Quantum Max Cut on a graph with 7 vertices and 9 edges

On 7 qubits, hᵢⱼ = (1 − SWAPᵢⱼ)/2 projects on a singlet. Bound the top eigenvalue λ of Σ hᵢⱼ over the 9 edges 1–2, 1–3, 2–3, 3–4, 4–5, 4–6, 5–6, 5–7, 6–7.

Bounds are rounded outwards (lower ones down, upper ones up). Percentages come from the printed bounds, and the share of λ that the matching achieves is rounded down.

Any state's score bounds λ from below. A maximum cut, {1,2,4,7} | {3,5,6}, misses 1–2, 5–6, and scores 7/2 as a product state. Singlets on the matching 1–3, 4–6, 5–7 leave 1/4 on the other edges, and score 3 + 6/4 = 4.5.

From above, a star of d edges has Σh ≤ (d+1)/2, so the positive parts of 2⟨h⟩ − 1 form a fractional matching. Its dual, yᵢ + yⱼ ≥ 1 with y = 1/2 on every vertex, gives λ ≤ (9 + 3.5)/2 = 6.25.

Squares of Hermitian operators are nonnegative, and expand by h² = h and {hᵢⱼ, hᵢₖ} = (hᵢⱼ + hᵢₖ − hⱼₖ)/2.
  (2 − (h₃₄ + h₄₅ + h₄₆))² = 4 − 2(h₃₄ + h₄₅ + h₄₆) − 0.5(h₃₅ + h₃₆ + h₅₆), weight 3
  (3 − 2(h₁₂ + h₁₃ + h₂₃))² = 9 − 6(h₁₂ + h₁₃ + h₂₃), weight 1
  (3 − 2(h₅₆ + h₅₇ + h₆₇))² = 9 − 6(h₅₆ + h₅₇ + h₆₇), weight 1
The weighted sum is ≥ 0, with constant 3×4 + 9 + 9 = 30. Dropping non-edges, each coefficient of −h should reach 6:
  1–2: 6
  1–3, 2–3: 6
  3–4: 3×2 = 6
  4–5, 4–6: 3×2 = 6
  5–6: 3×0.5 + 6 = 7.5
  5–7, 6–7: 6
So λ ≤ 30/6 = 5.

Diagonalization certifies 4.95160 ≤ λ ≤ 4.95161. Measured from the lower end, the stars are 26% off and these squares 0.98%. At level k of a hierarchy, a semidefinite program finds the best sum of squares of degree-k polynomials in Paulis or swaps:
  Pauli level 1 (12 moments): λ ≤ 6.3751, 29% off
  swap level 1 (53 moments): λ ≤ 4.95161, <0.001% off
  Pauli level 2 (53 moments): λ ≤ 4.95161, <0.001% off
  swap level 2 (89 moments, 0.4 s): λ ≤ 4.95161, <0.001% off

Total spin 7/2 scores 0. For each lower total spin S, the top eigenvalue, and its bound from swap level 1 with ⟨hS²⟩ = S(S+1)⟨h⟩ imposed:
  S = 5/2, irrep [6,1], dimension 7 − 1 = 6: x/2 ≈ 2.388, where x⁴ − 11x³ + 40x² − 52x + 14 = 0; bound 2.388
  S = 3/2, irrep [5,2], dimension 21 − 7 = 14: 4; bound 4.104
  S = 1/2, irrep [4,3], dimension 35 − 21 = 14: x/2 ≈ 4.952, where x³ − 23x² + 171x − 409 = 0; bound 4.952
Only S = 1/2 has a bound reaching λ.

By the printed squares alone, the matching achieves 4.5/5 ≥ 90.0% of λ.